Casimir bounds for spins 1 on a polyhedron of 10 triangles and 9 quadrilaterals

All 16 sites have spin s = 1. H = Σ J Sᵢ·Sⱼ over 33 bonds:
J = 1 on the path 1–2–…–16, 1–4, 1–8, 2–7, 3–6, 4–9, 5–10, 5–12, 5–13, 6–16, 8–16, 9–11, 9–15, 10–12, 11–14, 11–15, 12–14, 13–16, 14–16
Bound E₀, the lowest of its 4.3×10⁷ energies, by splitting H into solvable pieces.

Bounds, including those in the coupled state's steps, are rounded outwards (lower ones down, upper ones up). Gaps, the slack and its shares come from the printed numbers.

If H is a sum of pieces, E₀ is at least the sum of their lowest eigenvalues. S(A) sums the spins on the sites A, so S(A)² = Σ s(s+1) + 2Σ Sᵢ·Sⱼ. Two such spins of sizes a and b, coupled to c (written a ⊗ b → c), have S(A)·S(B) = [c(c+1) − a(a+1) − b(b+1)]/2. Images are under the 6 symmetries generated by (1 7)(4 6)(9 16)(10 13)(11 14) and (1 3)(5 9)(6 8)(11 12)(13 15).

Minimizing each bond, E₀ ≥ −33×1×(1 + 1) = −66. That would need S₅·S(4,6,10,12,13) = −5×2 = −10, below its minimum −6.

A star is a site with some of its neighbours. A linear program shares the couplings among stars:
  0.5 S₅·S(4,6,10,12,13) ≥ −0.5×1×(5 + 1) = −3; likewise S₉·S(4,8,10,11,15) and S₁₆·S(6,8,13,14,15)
  0.5 S₁₁·S(9,10,12,14,15) ≥ −0.5×1×(5 + 1) = −3; likewise S₁₂·S(5,10,11,13,14) and S₁₄·S(11,12,13,15,16)
  0.5 S₄·S(1,3,5,9) ≥ −0.5×1×(4 + 1) = −2.5; likewise S₆·S(3,5,7,16) and S₈·S(1,7,9,16)
  0.5 S₁₀·S(5,9,11,12) ≥ −0.5×1×(4 + 1) = −2.5; likewise S₁₃·S(5,12,14,16) and S₁₅·S(9,11,14,16)
  0.5 S₁·S(2,4,8) ≥ −0.5×1×(3 + 1) = −2; likewise S₃·S(2,4,6) and S₇·S(2,6,8)
  0.5 S₂·S(1,3,7) ≥ −0.5×1×(3 + 1) = −2
Pairs in several pieces get their full J: 2×0.5 = 1 on 1–2, 1–4, 4–5, 5–10, 5–12, 10–11, 11–12 (and pairs equivalent by symmetry). So E₀ ≥ −3×3 − 3×3 − 3×2.5 − 3×2.5 − 3×2 − 2 = −41. No weights do better: ⟨Sᵢ·Sⱼ⟩ = −4/3 on 1–2, 1–4, 5–10, 11–12; −7/6 on 4–5, 10–11; −1 on 5–12 (and images) obeys all such inequalities at this energy. But it makes S(11,12,14)² = 6 + 2×(−3×4/3) = −2, below its minimum 0.

Adding triangles:
  0.5 S₄·S(1,3,5,9) ≥ −0.5×1×(4 + 1) = −2.5; likewise S₆·S(3,5,7,16) and S₈·S(1,7,9,16)
  0.5 S₅·S(4,6,10,13) ≥ −0.5×1×(4 + 1) = −2.5; likewise S₉·S(4,8,10,15) and S₁₆·S(6,8,13,15)
  0.5 S₁·S(2,4,8) ≥ −0.5×1×(3 + 1) = −2; likewise S₃·S(2,4,6) and S₇·S(2,6,8)
  0.5 S₂·S(1,3,7) ≥ −0.5×1×(3 + 1) = −2
  0.25 S(5,10,12)² ≥ 0; likewise S(5,12,13)², S(9,10,11)², S(9,11,15)², S(13,14,16)² and S(14,15,16)²
  0.25 S(10,11,12)² ≥ 0; likewise S(11,14,15)² and S(12,13,14)²
  0.25 S(11,12,14)² ≥ 0
Pairs in several pieces get their full J: 2×0.5 = 1 on 1–2, 1–4, 4–5, 5–10, 5–12, 10–11, 11–12 (and pairs equivalent by symmetry). Subtract the squares' s(s+1) terms, 7.5×2 = 15. So E₀ ≥ −3×2.5 − 3×2.5 − 3×2 − 2 − 15 = −38. Bicliques such as S(1,3)·S(2,4) gain nothing.

S(A)², S(B)² and S(A)·S(B) commute, so mixed pieces are solvable too, bonded or not:
  0.872 S₅·S(4,6,10,12,13) + 0.108 S(4,6,10,12,13)² is least at 1 ⊗ 4 → 3: 0.872×(−5) + 0.108×20 = −2.2 [3 images]
  0.392 S₁₁·S(9,10,12,14,15) + 0.108 S(9,10,12,14,15)² is least at 1 ⊗ 1 → 0: 0.392×(−2) + 0.108×2 = −0.568 [3 images]
  −0.216 S(10,11)·S(4,5,13) + 0.088 S(10,11)² + 0.064 S(4,5,13)² is least at 2 ⊗ 3 → 5: −0.216×6 + 0.088×6 + 0.064×12 = 0 [6 images]
  S₁·S(2,4,8) ≥ −1×(3 + 1) = −4; likewise S₃·S(2,4,6) and S₇·S(2,6,8)
  −0.216 S₄·S₆ ≥ −0.216×1×1 = −0.216; likewise S₄·S₈ and S₆·S₈
  −0.344 S₄·S₁₃ ≥ −0.344×1×1 = −0.344; likewise S₄·S₁₅, S₆·S₁₀, S₆·S₁₅, S₈·S₁₀ and S₈·S₁₃
  −0.264 S₅·S₁₂ ≥ −0.264×1×1 = −0.264; likewise S₉·S₁₁ and S₁₄·S₁₆
Pairs in several pieces get their full J: 0.872 + 0.128 = 1 on 4–5; 0.216 − 0.216 = 0 on 4–6, 4–11, 5–11; 2×0.216 − 2×0.216 = 0 on 4–10, 10–13, 10–14; 0.216 + 0.128 − 0.344 = 0 on 4–13; 0.872 + 0.216 + 0.128 − 0.216 = 1 on 5–10; 0.872 + 0.392 − 0.264 = 1 on 5–12; 0.392 + 2×0.216 + 0.176 = 1 on 10–11; 2×0.392 + 0.216 = 1 on 11–12 (and pairs equivalent by symmetry). Subtract the squares' s(s+1) terms, 5.448×2 = 10.896. So E₀ ≥ −3×2.2 − 3×0.568 − 3×4 − 3×0.216 − 6×0.344 − 3×0.264 − 10.896 = −34.704.

Any state's mean energy bounds E₀ from above. A collinear state with 2, 4, 6, 8, 10, 11, 13, 15 down frustrates 5–12, 10–11, 11–15, 12–14, 14–16 and gives −28×1 + 5×1 = −23. In a coupled state Sᵢ acts as gᵢS(A) (projection theorem), with g = 1 at first. Joining A to B adds the energy K times the product S(A)·S(B), where K = Σ J gᵢgⱼ over the bonds between them:
  Align S(1,3,7) to 3: g = 1/3.
  Align S(4,6,10) to 3: g = 1/3.
  Align S(9,16) to 2: g = 1/2.
  Align S(13,15) to 2: g = 1/2.
  S₁₁ with S₁₂, 1 ⊗ 1 → 0: product (0 − 2 − 2)/2 = −2, K = 1, energy −2.
  S(13,15) with S₁₄, 2 ⊗ 1 → 1: product (2 − 6 − 2)/2 = −3, K = 2×1×(1/2) = 1, energy −3; g scales by (6 − 3)/2 = 3/2 and −1/2.
  S(4,6,10) with S(13,14,15), 3 ⊗ 1 → 4: product (20 − 12 − 2)/2 = 3, K = 0, energy 0; g scales by (12 + 3)/20 = 3/4 and 1/4.
  S(4,6,10,13,14,15) with S₅, 4 ⊗ 1 → 3: product (12 − 20 − 2)/2 = −5, K = 3×1×(1/4) + 1×(3/16) = 0.9375, energy −4.6875; g scales by (20 − 5)/12 = 5/4 and −1/4.
  S(1,3,7) with S₂, 3 ⊗ 1 → 2: product (6 − 12 − 2)/2 = −4, K = 3×1×(1/3) = 1, energy −4; g scales by (12 − 4)/6 = 4/3 and −1/3.
  S(1,2,3,7) with S(9,16), 2 ⊗ 2 → 4: product (20 − 6 − 6)/2 = 4, K = 0, energy 0; g scales by 1/2 and 1/2.
  S(4,5,6,10,13,14,15) with S₈, 3 ⊗ 1 → 4: product (20 − 12 − 2)/2 = 3, K = 0, energy 0; g scales by (12 + 3)/20 = 3/4 and 1/4.
  S(1,2,3,7,9,16) with S(4,5,6,8,10,13,14,15), 4 ⊗ 4 → 0: product (0 − 20 − 20)/2 = −20, K = 4×1×(2/9)×(15/64) + 2×1×(2/9)×(1/4) + 3×1×(15/64)×(1/4) + 2×1×(1/4)×(1/4) + 3×1×(45/256)×(1/4) + 1×(−15/128)×(1/4) = 6661/9216, energy < −14.455.
So E₀ ≤ −2 − 3 − 4.6875 − 4 − 14.455 < −28.142, with S = 0.

method | certified E₀ | relative gap to −30.187
33 bonds | ≥ −66.000 | 119%
+ 238 stars | ≥ −41.000 | 36%
+ 10 triangles | ≥ −38.000 | 26%
+ 21 bicliques | ≥ −38.000 | 26%
27 pieces as above | ≥ −34.704 | 15%
best mixed pieces found on pairs, ≤ 6 connected sites, stars or bicliques (0.8 s) | ≥ −33.141 | 9.8%
SDP, ⟨O†O⟩ ≥ 0 for O linear in the spins (30 moments, <0.1 s) | ≥ −47.384 | 57%
SDP, O quadratic (1370 moments, 4 s) | ≥ −30.895 | 2.3%
collinear | ≤ −23.000 | 24%
coupled | ≤ −28.142 | 6.8%
matrix-product state (80 multiplets kept, S = 0, 3 s) | ≤ −30.187 | 0

Uncertified ⟨Sᵢ·Sⱼ⟩, averaged over images, in the matrix-product state (coupled state in brackets): −1.295 (−1.333) on 1–2, −1.237 (−1.065) on 1–4, −1.139 (−1.224) on 4–5, −1.115 (−0.999) on 5–10, 0.066 (0.195) on 5–12, −0.598 (−0.500) on 10–11, −0.655 (−0.667) on 11–12. The last split's slack, −30.187 + 34.704 = 4.517, divides among its pieces by how far their means in that state (from unrounded correlations) exceed their minima:
piece | mean | minimum | share with images
−0.216 S(10,11)·S(4,5,13) + 0.088 S(10,11)² + 0.064 S(4,5,13)² | 0.305 | 0 | 41%
−0.264 S₅·S₁₂ | −0.02 | −0.264 | 16%
S₁·S(2,4,8) | −3.77 | −4 | 15%
−0.344 S₄·S₁₃ | −0.275 | −0.344 | 9%
0.872 S₅·S(4,6,10,12,13) + 0.108 S(4,6,10,12,13)² | −2.07 | −2.2 | 9%
0.392 S₁₁·S(9,10,12,14,15) + 0.108 S(9,10,12,14,15)² | −0.44 | −0.568 | 9%
−0.216 S₄·S₆ | −0.197 | −0.216 | 1%